Certified bond orders and charges of a 10-site piece of the triangular lattice in the Hubbard model

The sites, with one orbital each, lie on a triangular grid:

   1   2   3
 4   5       6   7
       8   9  10

The 14 nearest-neighbour bonds are 1–2–3, 4–5, 6–7, 8–9–10, 1–4, 1–5, 2–5, 3–6, 5–8, 6–9, 6–10 and 7–10. The Hamiltonian is H = −t Σ hᵢⱼ + U Σ nᵢ↑nᵢ↓, where hᵢⱼ = Σσ (c†ᵢσ cⱼσ + h.c.) hops along a bond. Here t = 1 and U = 6, so energies are in units of t.

Consider the lowest state of this finite lattice model with 10 electrons and total spin S = Sᶻ = 0, or the equal mixture if there are several. We bound its expectation values of 12 local operators X, such as h₁₄, n₅, n₄↑n₄↓ and S₁·S₄. A bond's order is ⟨hᵢⱼ⟩/2.

Bounds are rounded outwards (lower ones down, upper ones up, after a tiny safety margin that can shift even round values). Ratios and percentages come from the printed numbers.

The one-electron levels are −2.935, −2.569, −1.072, −0.618, 0.285, 0.463, 1.158, 1.473, 1.618 and 2.197, so 10 free electrons close a shell below a gap of 0.178. Site by site, the frontier orbitals are (0.09, −0.31, 0.24, 0.53, −0.24, 0.24, −0.53, −0.24, 0.31, −0.09) at 0.285 and (0.36, 0.36, −0.31, −0.31, −0.22, −0.22, −0.31, −0.31, 0.36, 0.36) at 0.463. A Lanczos vector of spin 0 over 63,504 determinants shows that the lowest singlet has ⟨H⟩ ≤ −4.7975, against −3.8357 for the best determinant found, a correlation energy of 0.9618. So that singlet's ⟨X⟩ lies between the least and greatest values over all moments that obey its ceiling on ⟨H⟩, make ⟨A†B⟩ a positive semidefinite matrix, and have ⟨A†Z⟩ = 0 for Z = Σnᵢ − 10 and the total Sᶻ and S⁺. They are also invariant under spin rotations and the symmetry (1↔10, 2↔9, 3↔8, 4↔7, 5↔6). A and B run over 1, cᵢσ, nᵢ, nᵢ↑nᵢ↓, cᵢ↑cᵢ↓ and the spins Sᵢ and the families below, together with adjoints, spin-rotated images and i ↔ j.

level | added | moments | ⟨H⟩ ≥ | room under the ceiling | room/correlation energy | seconds for all X
1 | nᵢ↓cᵢ↑ on the 10 sites | 250 | −6.5939 | 1.7964 | 187% | 1.6
2 | Sᶻᵢcⱼ↑ + S⁻ᵢcⱼ↓ on the 14 bonds | 637 | −5.3754 | 0.5779 | 60% | 6.7
3 | Sᶻᵢcₖ↑ + S⁻ᵢcₖ↓ on the 14 pairs i, k two bonds apart; three-site density matrices, ρ ⪰ 0 on the 20 connected triples | 1841 | −5.1276 | 0.3301 | 34% | 100
4 | stationarity conditions, ⟨[H, A†B]⟩ = 0, true of any eigenstate, for A and B of the form cᵢ↑ or nᵢ↓cᵢ↑ | 1884 | −5.1229 | 0.3254 | 34% | 120

Each end of each interval on ⟨X⟩ has its own verified certificate.

X | free electrons | level 1 | level 2 | level 3 | level 4 | symmetry-averaged trial state
h₁₂ | 0.612 | [−0.50, 1.66] | [−0.07, 1.36] | [0.047, 1.208] | [0.105, 1.041] | 0.537
h₁₄ | 1.425 | [−0.47, 1.74] | [−0.01, 1.50] | [0.173, 1.404] | [0.210, 1.102] | 0.907
h₁₅ | 1.017 | [−0.43, 1.59] | [−0.12, 1.18] | [−0.053, 0.975] | [0.022, 0.881] | 0.169
h₂₃ | 1.266 | [−0.37, 1.77] | [0.15, 1.43] | [0.378, 1.317] | [0.464, 1.126] | 0.775
h₂₅ | 0.999 | [−0.51, 1.58] | [−0.10, 1.26] | [0.019, 1.137] | [0.080, 0.982] | 0.623
h₁₄ − h₁₅ | 0.408 | [−1.54, 1.69] | [−0.87, 1.33] | [−0.537, 1.218] | [−0.444, 0.936] | 0.738
n₄ | 1.262 | [0.68, 1.32] | [0.82, 1.16] | [0.864, 1.107] | [0.929, 1.049] | 0.978
n₅ | 0.833 | [0.62, 1.31] | [0.80, 1.19] | [0.865, 1.140] | [0.942, 1.062] | 1.019
n₄↑n₄↓ | 0.398 | [−0.01, 0.33] | [0.000, 0.178] | [0.003, 0.136] | [0.026, 0.096] | 0.040
n₅↑n₅↓ | 0.173 | [−0.01, 0.33] | [0.00, 0.23] | [0.021, 0.184] | [0.057, 0.131] | 0.084
S₁·S₄ | −0.190 | [−0.75, 0.75] | [−0.71, 0.21] | [−0.689, 0.101] | [−0.659, 0.095] | −0.546
S₁·S₅ | −0.097 | [−0.73, 0.73] | [−0.55, 0.22] | [−0.419, 0.206] | [−0.414, 0.197] | 0.114

Level 1 proves that the interaction lowers ⟨n₄↑n₄↓⟩. No level proves that ⟨h₁₄⟩ > ⟨h₁₅⟩ or that the interaction lowers ⟨S₁·S₄⟩, as in the trial state. Subtracting level 4's intervals of h₁₄ and h₁₅ would give [−0.671, 1.080], 1.27 times as wide as bounding the difference itself. Stationarity narrows the intervals by 2% for S₁·S₅ up to 56% for n₅.

A worse trial state raises the ceiling. At level 3 the interval for h₁₅ then grows like this:

ceiling raised by | room | interval | width/√room
0 | 0.3301 | [−0.053, 0.975] | 1.8
0.3 | 0.6301 | [−0.150, 1.233] | 1.7
1 | 1.3301 | [−0.333, 1.574] | 1.7
5 | 5.3301 | [−1.190, 1.997] | 1.4

From the first row to the third, the width goes as the room to the power 0.44, near the ½ expected if the least energy at fixed ⟨X⟩ is quadratic in ⟨X⟩.